Band bottom of a body-centred cubic array of antidots with space group Im3̄m

A particle in the infinite continuum has H = −∇²/(4π²) + V. The cell is spanned by perpendicular vectors of length 1, with the extra translation (1/2, 1/2, 1/2). With centres in fractional coordinates, V = 1.5 in a ball of radius 0.27 centred at (0, 0, 0); and V = 0 elsewhere. Bound its least energy E₀.

Bounds are rounded outwards (lower ones down, upper ones up), and each term in a sum's upper bound is rounded up. Percentage widths come from the printed numbers.

The balls fill f = 2×(4π/3)×0.27³ ≈ 0.164896 of the cell. So ⟨V⟩ ≈ 0.24734, its variance is σ² ≈ 0.3098, and 0 ≤ E₀ ≤ 0.2474. Wave vectors are listed in the reciprocal basis, so exp(2πi G·r) is periodic for integers G = (h, j, l) with h + j + l even, and |G|² = h² + j² + l². The ground state is periodic, and every wave but the constant has kinetic energy t = |G|² ≥ 2. Temple's bound is ⟨V⟩ − σ²/(2 − ⟨V⟩) ≥ 0.070. Capping all those t at 2 lowers H to 2 + V minus 2 times the projector on the constant. So E is a lower bound if 2 + V − E is positive, with harmonic mean at least 2. At E = 0.1475 that mean is 1/(0.164896/3.3525 + 0.835104/1.8525) ≈ 2.00006.

The Fourier coefficients are V(G) = V f F S, where F = 3(sin x − x cos x)/x³ at x = 2π|G| × radius, and S is the mean of exp(−2πi G·r) over the centres. Let w sum |V(G)|² over a set of equivalent G, so that by Parseval the w total σ². Off the constant, H ≥ t, so by the Schur complement any E below 2 with Σ w/(t − E) ≤ ⟨V⟩ − E is a lower bound. Try E = 0.1256, with F and w calculated from unrounded values:

G | count | t | x | F | S | w | w/(t − 0.1256) ≤
(1, 1, 0) | 12 | 2 | 2.40 | 0.531 | 1 | 0.20693 | 0.11040
(2, 0, 0) | 6 | 4 | 3.39 | 0.233 | 1 | 0.01998 | 0.00516
(2, 1, 1) | 24 | 6 | 4.16 | 0.056 | 1 | 0.00466 | 0.00080
(2, 2, 0) | 12 | 8 | 4.80 | −0.038 | 1 | 0.00107 | 0.00014
(3, 1, 0) | 24 | 10 | 5.36 | −0.079 | 1 | 0.00910 | 0.00093
(2, 2, 2) | 8 | 12 | 5.88 | −0.086 | 1 | 0.00359 | 0.00031
(3, 2, 1) | 48 | 14 | 6.35 | −0.074 | 1 | 0.01588 | 0.00115
(4, 0, 0) | 6 | 16 | 6.79 | −0.052 | 1 | 0.00101 | 0.00007

The remaining 0.0476, or 15% of σ², has t ≥ 18 and adds at most 0.00267. The total, 0.12163, is under ⟨V⟩ − E ≥ 0.12174, so E₀ ≥ 0.1256, which is worse than 0.1475.

Now keep all waves below t = Λ, and write [g] for a function's matrix in them. Schur's bound subtracts ([V²] − [V]²)/(Λ − E) from [V]. Capping the kinetic energy at Λ replaces [V] by [1/(Λ + V − E)]⁻¹ − Λ + E, since a positive g is at least [1/g]⁻¹. Either way, E is a lower bound if t plus that matrix has no eigenvalue below E.

waves | Λ | Ritz (upper) | Schur | capped | width/(⟨V⟩ − E₀) | time
1 | 2 | 0.248 | 0.085 | 0.147 | 128% | 5 ms
13 | 4 | 0.173 | 0.155 | 0.158 | 19% | 4 ms
55 | 10 | 0.1705 | 0.1649 | 0.1654 | 6.5% | 9 ms
141 | 18 | 0.1688 | 0.1669 | 0.1670 | 2.3% | 36 ms
381 | 34 | 0.16847 | 0.16775 | 0.16776 | 0.90% | 0.3 s
959 | 62 | 0.16833 | 0.16803 | 0.16804 | 0.37% | 3.2 s

So 0.16804 ≤ E₀ ≤ 0.16833. The table's percentages take ⟨V⟩ − E₀ as 0.07901. From 141 waves on, the width falls about as Λ^−1.5. The Ritz state has kinetic energy 0.054, and 7.6% of its weight in the balls, which fill 16%.

Second-order perturbation theory has Σw/t ≈ 0.10347 + 0.00500 + 0.00078 + 0.00013 + 0.00091 + 0.00030 + 0.00113 + 0.00006, plus at most 0.00265. Its energy, in [0.1329, 0.1356], is provably too low.

At other strengths:

V scaled by | ⟨V⟩ | capped, one wave | E₀ from 381 waves
−1 | −0.2473 | −0.4965 | [−0.4146, −0.4129]
0.25 | 0.0618 | 0.0532 | [0.05540, 0.05547]
1 | 0.2473 | 0.1475 | [0.16776, 0.16847]
4 | 0.9894 | 0.2555 | [0.3420, 0.3474]